Is the CCSD density matrix that of any state? Disulfur monoxide (SSO) with S1–O at 2.1 Å, (12e, 9o)

The model geometry is Cs, with these bond lengths in Å: S1–O 1.47; S1–S2 1.90. Angle: S2–S1–O 118°. From there S1–O is set to 2.1 Å, the pieces moving rigidly. H is the Coulomb Hamiltonian of 12 electrons in the 9 natural orbitals of a ¹A′ CASSCF/cc-pVDZ solution, with 14 inner orbitals (12 a′, 2 a″) kept full. This finite model is defined by its integrals in double precision, and its lower bounds say nothing about the continuum.

Orbitals (Cs labels; main atomic weights):
1 (a′): on O; O 2p 86%, S1 3s 8%
2 (a′): in-plane π(S1–S2); S2 3p 61%, S1 3p 30%
3 (a″): π(S1–S2); S1 3p 58%, S2 3p 40%
4 (a′): σ(S1–S2); S2 3p 48%, S1 3p 46%
5 (a′): σ(S1–O); O 2p 56%, S1 3p 23%
6 (a″): mixed π; O 2p 56%, S2 3p 31%
7 (a″): π*(S1–O, S1–S2); O 2p 43%, S2 3p 29%
8 (a′): σ*(S1–O); S1 3p 42%, O 2p 39%
9 (a′): σ*(S1–S2); S2 3p 41%, S1 3p 40%

The determinant Φ with occupations |222222000⟩ lies at −869.6378 hartree. E is H's lowest singlet eigenvalue, in millihartree (mEh) from there, and −E will be called the correlation energy. Which positivity conditions do the CCSD moments break, and does that take the CCSD energy below E?

Energy bounds are rounded outwards (lower ones down, upper ones up), and the Hartree–Fock, MP2, CCSD and CCSD(T) energies towards E. The bounds' gaps, and the percentages that follow, come from the printed numbers.

⟨H⟩ is linear in the one- and two-electron density matrices (the moments), so its minimum under conditions that every state obeys is a lower bound, here certified in interval arithmetic. The minimizing moments are called the optimum. With annihilators a, occupations n = a†a and their total N, ⟨B†B⟩ ≥ 0 for any linear combination B of monomials aa (D), a†a† (Q) or a†a (G). For aaa (T1) or a†aa (T2), the three-electron terms cancel in ⟨B†B + BB†⟩ ≥ 0. The moments are spin-invariant, and obey the sum rules ⟨X(N − 12)⟩ = ⟨XS_z⟩ = 0 for X = 1 or a†a.

Full CI (1,292 ¹A′ functions) gives a state Ψ with the leading weights |222222000⟩ 0.645, |222220200⟩ 0.177, |222211110⟩ 0.049, |222202020⟩ 0.042, |222200220⟩ 0.030, |221122101⟩ 0.0054. Ψ proves E ≤ −260.59 and is numerically exact, so a lower bound's gap to that is its own slack. MP2, CCSD (iterated from the CISD amplitudes) and CCSD(T) are floating-point values for the same H, on the restricted Hartree–Fock solution that Φ relaxes to. Its HOMO–LUMO gap is 0.30 hartree. In mEh from Φ, it lies at −65.19, MP2 at −136.06, CCSD at −236.20 and CCSD(T) at −298.56. Counted from Hartree–Fock, as is usual, the correlation energy would be only 195.4 mEh, and the shares of −E below would be 1.3 times as large.

The CCSD moments are symmetrized matrix elements between its left (Λ) and right states. They obey the sum rules and give its energy, but since the two states differ, squares need not be positive. Like the optima, they are uncertified. In this selection, n with no arrow counts both spins, and S is an orbital's spin.
rounded mean of | Ψ | CCSD | DQG+T1+T2 | DQG
n₁ | 1.990 | 1.993 | 1.988 | 1.977
n₂ | 1.974 | 1.988 | 1.971 | 1.958
n₃ | 1.969 | 1.986 | 1.963 | 1.959
n₄ | 1.967 | 1.976 | 1.965 | 1.957
n₅ | 1.787 | 1.834 | 1.775 | 1.778
n₆ | 1.506 | 1.860 | 1.534 | 1.566
n₇ | 0.525 | 0.160 | 0.508 | 0.502
n₈ | 0.240 | 0.171 | 0.254 | 0.252
n₉ | 0.040 | 0.032 | 0.043 | 0.051
a†₇↑a†₇↓a₆↓a₆↑ | −0.382 | −0.241 | −0.364 | −0.369
a†₈↑a†₈↓a₅↓a₅↑ | −0.242 | −0.195 | −0.244 | −0.247
a†₉↑a†₉↓a₄↓a₄↑ | −0.065 | −0.066 | −0.066 | −0.081
S₇·S₈ | −0.037 | −0.074 | −0.040 | −0.048
S₅·S₆ | −0.036 | −0.073 | −0.038 | −0.038

An eigenvalue is the least value of a condition's mean square over B with coefficients of norm 1. For the CCSD moments:
condition | eigenvalue | its operator B
D | −0.047 | 0.47 a₇↓a₅↑ + 0.47 a₇↑a₅↓ + 0.41 a₈↓a₆↑ + 0.41 a₈↑a₆↓ + 0.32 a₈↓a₇↑ + …
Q | −0.052 | 0.68 a†₆↑a†₈↑ + 0.61 a†₅↑a†₇↑ − 0.38 a†₅↑a†₆↑ + 0.11 a†₇↑a†₈↑ + 0.10 a†₃↑a†₈↑ + …
G | −0.11 | 0.53 a†₆↑a₇↑ + 0.53 a†₆↓a₇↓ − 0.41 a†₅↑a₈↑ − 0.41 a†₅↓a₈↓ + 0.16 n₇↑ + …
T1 | −0.093 | 0.66 a₇↓a₇↑a₅↑ + 0.53 a₈↑a₇↑a₆↓ − 0.38 a₈↑a₇↓a₆↑ + 0.21 a₇↓a₆↑a₅↑ − 0.15 a₈↓a₇↑a₆↑ + …
T2 | −0.17 | 0.46 a†₅↓a₈↓a₆↑ − 0.37 a†₆↓a₇↓a₆↑ + 0.34 a†₅↑a₈↑a₆↑ − 0.33 n₇↑a₆↑ − 0.27 n₇↓a₆↑ + …

CCSD violates D, for example on orbitals 5 [σ(S1–O)], 6 [mixed π], 7 [π*(S1–O, S1–S2)] and 8 [σ*(S1–O)]. Take B₁ = a₈↑a₆↑ and B₂ = a₇↑a₅↑.
rounded mean of | Ψ | CCSD
B₁†B₁ = n₆↑n₈↑ | 0.072 | 0.068
B₂†B₂ = n₅↑n₇↑ | 0.215 | 0.059
B₁†B₂ = a†₆↑a†₈↑a₇↑a₅↑ | −0.076 | −0.093
In the last column the cross term's size exceeds the Cauchy–Schwarz limit √(0.068×0.059) = 0.063. For B = B₁ + B₂, ⟨B†B⟩ = 0.068 + 0.059 − 2×0.093 = −0.059, against 0.135 in Ψ.

CCSD violates Q, for example on orbitals 5 [σ(S1–O)], 6 [mixed π], 7 [π*(S1–O, S1–S2)] and 8 [σ*(S1–O)]. Take B₁ = a†₅↑a†₇↑ and B₂ = a†₆↑a†₈↑.
rounded mean of | Ψ | CCSD
B₁†B₁ = (1−n₅↑)(1−n₇↑) = 1 − n₅↑ − n₇↑ + n₅↑n₇↑ | 0.059 | 0.062
B₂†B₂ = (1−n₆↑)(1−n₈↑) = 1 − n₆↑ − n₈↑ + n₆↑n₈↑ | 0.199 | 0.053
B₁†B₂ = a₇↑a₅↑a†₆↑a†₈↑ = a†₆↑a†₈↑a₇↑a₅↑ | −0.076 | −0.093
In the last column the cross term's size exceeds the Cauchy–Schwarz limit √(0.062×0.053) = 0.057. For B = B₁ + B₂, ⟨B†B⟩ = 0.062 + 0.053 − 2×0.093 = −0.071, against 0.106 in Ψ.

CCSD violates G, for example on orbitals 5 [σ(S1–O)], 6 [mixed π], 7 [π*(S1–O, S1–S2)] and 8 [σ*(S1–O)]. Take B₁ = a†₅↑a₈↑ and B₂ = a†₆↑a₇↑.
rounded mean of | Ψ | CCSD
B₁†B₁ = (1−n₅↑)n₈↑ = n₈↑ − n₅↑n₈↑ | 0.094 | 0.064
B₂†B₂ = (1−n₆↑)n₇↑ = n₇↑ − n₆↑n₇↑ | 0.235 | 0.054
B₁†B₂ = a†₈↑a₅↑a†₆↑a₇↑ = −a†₆↑a†₈↑a₇↑a₅↑ | 0.076 | 0.093
In the last column the cross term's size exceeds the Cauchy–Schwarz limit √(0.064×0.054) = 0.059. For B = B₁ − B₂, ⟨B†B⟩ = 0.064 + 0.054 − 2×0.093 = −0.068, against 0.177 in Ψ.

CCSD violates T1, for example on orbitals 5 [σ(S1–O)], 6 [mixed π], 7 [π*(S1–O, S1–S2)] and 8 [σ*(S1–O)]. Take B₁ = a₇↓a₇↑a₅↑ and B₂ = a₈↑a₇↑a₆↓ (braces are anticommutators).
rounded mean of | Ψ | CCSD
{B₁†, B₁} = n₅↑n₇↑n₇↓ + (1−n₅↑)(1−n₇↑)(1−n₇↓) = 1 − n₅↑ − n₇↑ − n₇↓ + n₅↑n₇↑ + n₅↑n₇↓ + n₇↑n₇↓ | 0.237 | 0.053
{B₂†, B₂} = n₆↓n₇↑n₈↑ + (1−n₆↓)(1−n₇↑)(1−n₈↑) | 0.007 | −0.010
{B₁†, B₂} = [n₇↑ + (1−n₇↑)]a†₅↑a†₇↓a₈↑a₆↓ = a†₅↑a†₇↓a₈↑a₆↓ | −0.010 | −0.055
The last column's −0.010 for B₂ is already impossible, and the cross term makes it worse. For B = B₁ + B₂, ⟨B†B + BB†⟩ = 0.053 − 0.010 − 2×0.055 = −0.067, against 0.224 in Ψ.

CCSD violates T2, for example on orbitals 5 [σ(S1–O)], 6 [mixed π], 7 [π*(S1–O, S1–S2)] and 8 [σ*(S1–O)]. Take B₁ = a†₆↓a₇↓a₆↑ and B₂ = a†₅↓a₈↓a₆↑.
rounded mean of | Ψ | CCSD
{B₁†, B₁} = n₆↑(1−n₆↓)n₇↓ + (1−n₆↑)n₆↓(1−n₇↓) = n₆↓ − n₆↑n₆↓ + n₆↑n₇↓ − n₆↓n₇↓ | 0.036 | 0.051
{B₂†, B₂} = (1−n₅↓)n₆↑n₈↓ + n₅↓(1−n₆↑)(1−n₈↓) | 0.232 | 0.041
{B₁†, B₂} = −[n₆↑ + (1−n₆↑)]a†₅↓a†₇↓a₈↓a₆↓ = −a†₅↓a†₇↓a₈↓a₆↓ | 0.076 | 0.093
In the last column the cross term's size exceeds the Cauchy–Schwarz limit √(0.051×0.041) = 0.046. For B = B₁ − B₂, ⟨B†B + BB†⟩ = 0.051 + 0.041 − 2×0.093 = −0.094, against 0.116 in Ψ.

The lower bounds L are:
conditions | L | gap over −E | seconds
DQ | −1490.61 | 472% | 0.6
DQG | −282.28 | 8.3% | 1.0
DQG+T1 | −278.84 | 7.0% | 2.1
DQG+T1+T2 | −264.89 | 1.7% | 17
Each comes with an identity ⟨H⟩ − L = a sum of squares, which holds for any moments that obey the sum rules. Split by condition, the certificates found give, in mEh:
certificate | moments | D | Q | G | T1 | T2 | rounding | ⟨H⟩ − L
DQ | Ψ | 204.99 | 1025.01 | – | – | – | 0.02 | 1230.02
DQ | CCSD | 198.56 | 1055.84 | – | – | – | 0.01 | 1254.41
DQG | Ψ | 0.77 | 6.37 | 14.54 | – | – | 0.01 | 21.69
DQG | CCSD | 0.23 | 7.84 | 38.01 | – | – | 0.00 | 46.08
DQG+T1 | Ψ | 0.00 | 4.80 | 9.15 | 4.29 | – | 0.01 | 18.25
DQG+T1 | CCSD | 0.00 | 7.40 | 35.64 | −0.41 | – | 0.01 | 42.64
DQG+T1+T2 | Ψ | 0.00 | 0.27 | 0.83 | 0.00 | 3.19 | 0.01 | 4.30
DQG+T1+T2 | CCSD | 0.00 | 2.22 | 6.75 | 0.00 | 19.72 | 0.00 | 28.69

CCSD is at least 24.39 mEh above E (about 9.4% of −E), although no state has its moments. DQG already shows that CCSD(T) is below E, and DQG+T1+T2 puts it at least 33.67 mEh below (about 13% of −E). MP2 is at least 124.53 mEh above E (about 48% of −E).